Entropy of a four-state model with exclusions up to second neighbours on the square lattice

Each site of the infinite square lattice is in one of the states a, b, c, d. Nearest neighbours may not form the pairs cd or dd, and diagonal neighbours may not form the pairs ab or ad, in either order. All allowed configurations have weight 1. Bound κ = lim Z^(1/N), where Z sums these weights on a rectangle of N sites with free boundaries. The entropy per site is ln κ.

Bounds are rounded outwards (lower ones down, upper ones up), and the gaps between them come from the printed numbers.

Let λₙ and μₙ be the growth factors of Z per row on an open strip and on a cylinder, with rows of n sites. Building Z column by column instead uses a matrix S that is symmetric, because the weights are mirror symmetric. Rayleigh's principle for S, with half of a strip as trial vector, gives κ^(n−m) ≥ λₙ/λₘ for odd m < n, and tr Sⁿ gives κⁿ ≤ μₙ for even n (Calkin–Wilf).

Each growth factor is the top eigenvalue of a transfer matrix T. Rows equivalent under spatial symmetry form one class, as do those joined by a slash, which continue alike. Entry (i, j) sums the weights of all rows of class j that can follow one of class i. Rows that are forbidden, or that nothing can follow, are left out.

Strip of 1, on a/b, c, d: T = [2 1 1; 2 1 0; 2 0 0] has the characteristic factor x² − 4x + 2, so λ₁ = 2 + √2 ≈ 3.4142.
Strip of 2, on aa, ab, ac, ad, bb, bc, bd, cc: T = [1 0 2 0 0 0 0 1; 0 1 1 1 0 1 0 1; 1 1 2 1 0 1 0 1; 0 1 1 1 0 0 0 0; 0 0 0 0 1 2 2 1; 0 1 1 0 1 2 1 1; 0 0 0 0 1 1 1 0; 1 2 2 0 1 2 0 1] maps (24, 26, 36, 12, 29, 37, 13, 49) to (145, 160, 220, 74, 178, 227, 79, 300), so 145/24 ≤ λ₂ ≤ 74/12. Numerically, λ₂ ≈ 6.1236. Closing it changes nothing, so μ₂ = λ₂.
Cylinder of 3, on aaa/aac, aab, aad, abb, abc, acc, bbb, bbc, bbd, bcc, ccc: T = [4 0 0 0 0 3 0 0 0 0 1; 0 0 0 0 0 1 0 0 0 0 1; 0 0 0 0 0 1 0 0 0 0 0; 0 0 0 0 0 0 0 0 0 1 1; 0 0 0 0 1 1 0 0 0 1 1; 4 1 1 0 2 3 0 0 0 1 1; 0 0 0 0 0 0 1 3 3 3 1; 0 0 0 0 0 0 1 3 2 3 1; 0 0 0 0 0 0 1 2 2 1 0; 0 0 0 1 2 1 1 3 1 3 1; 4 3 0 3 6 3 1 3 0 3 1] maps (88, 32, 11, 34, 50, 115, 122, 116, 58, 135, 220) to (917, 335, 115, 355, 520, 1195, 1269, 1211, 605, 1402, 2290), so 1402/135 ≤ μ₃ ≤ 335/32. Numerically, μ₃ ≈ 10.409.

Each eigenvalue lies between a Rayleigh quotient and the largest ratio (Tv)ᵢ/vᵢ of a positive vector (Collatz–Wielandt), and what follows uses those enclosures unrounded, or the exact values. The table takes the best m, and gives the least gap so far in ln κ over the entropy, Δ ≈ 0.775 per site. The time at n = 5 includes finding μ₅.
n | m | κ ≥ | κ ≤ | gap/Δ | time
2 | 1 | 1.7935 | 2.4746 | 42% | <0.01 s
3 | 1 | 2.0014 | – | 27% | <0.01 s
4 | 3 | 2.1459 | 2.2113 | 3.9% | <0.01 s
5 | 3 | 2.1602 | – | 3.0% | 0.02 s
6 | 5 | 2.1654 | 2.1796 | 0.84% | 0.06 s
7 | 5 | 2.1670 | – | 0.75% | 0.07 s
8 | 7 | 2.1675 | 2.1719 | 0.26% | 2 s
9 | 7 | 2.1677 | – | 0.25% | 2 s

Parity matters here: λ₃/λ₂ = 2.234 exceeds κ.

Altogether 2.1677 ≤ κ ≤ 2.1719, so 0.7736 ≤ ln κ ≤ 0.7757. With activities exp(∓0.1) for state a, μ₈ gives κ ≤ 2.1419 and κ ≤ 2.2272. By convexity, with κ ≥ 2.1677, its share ρ of the sites obeys 0.11 ≤ ρ ≤ 0.28.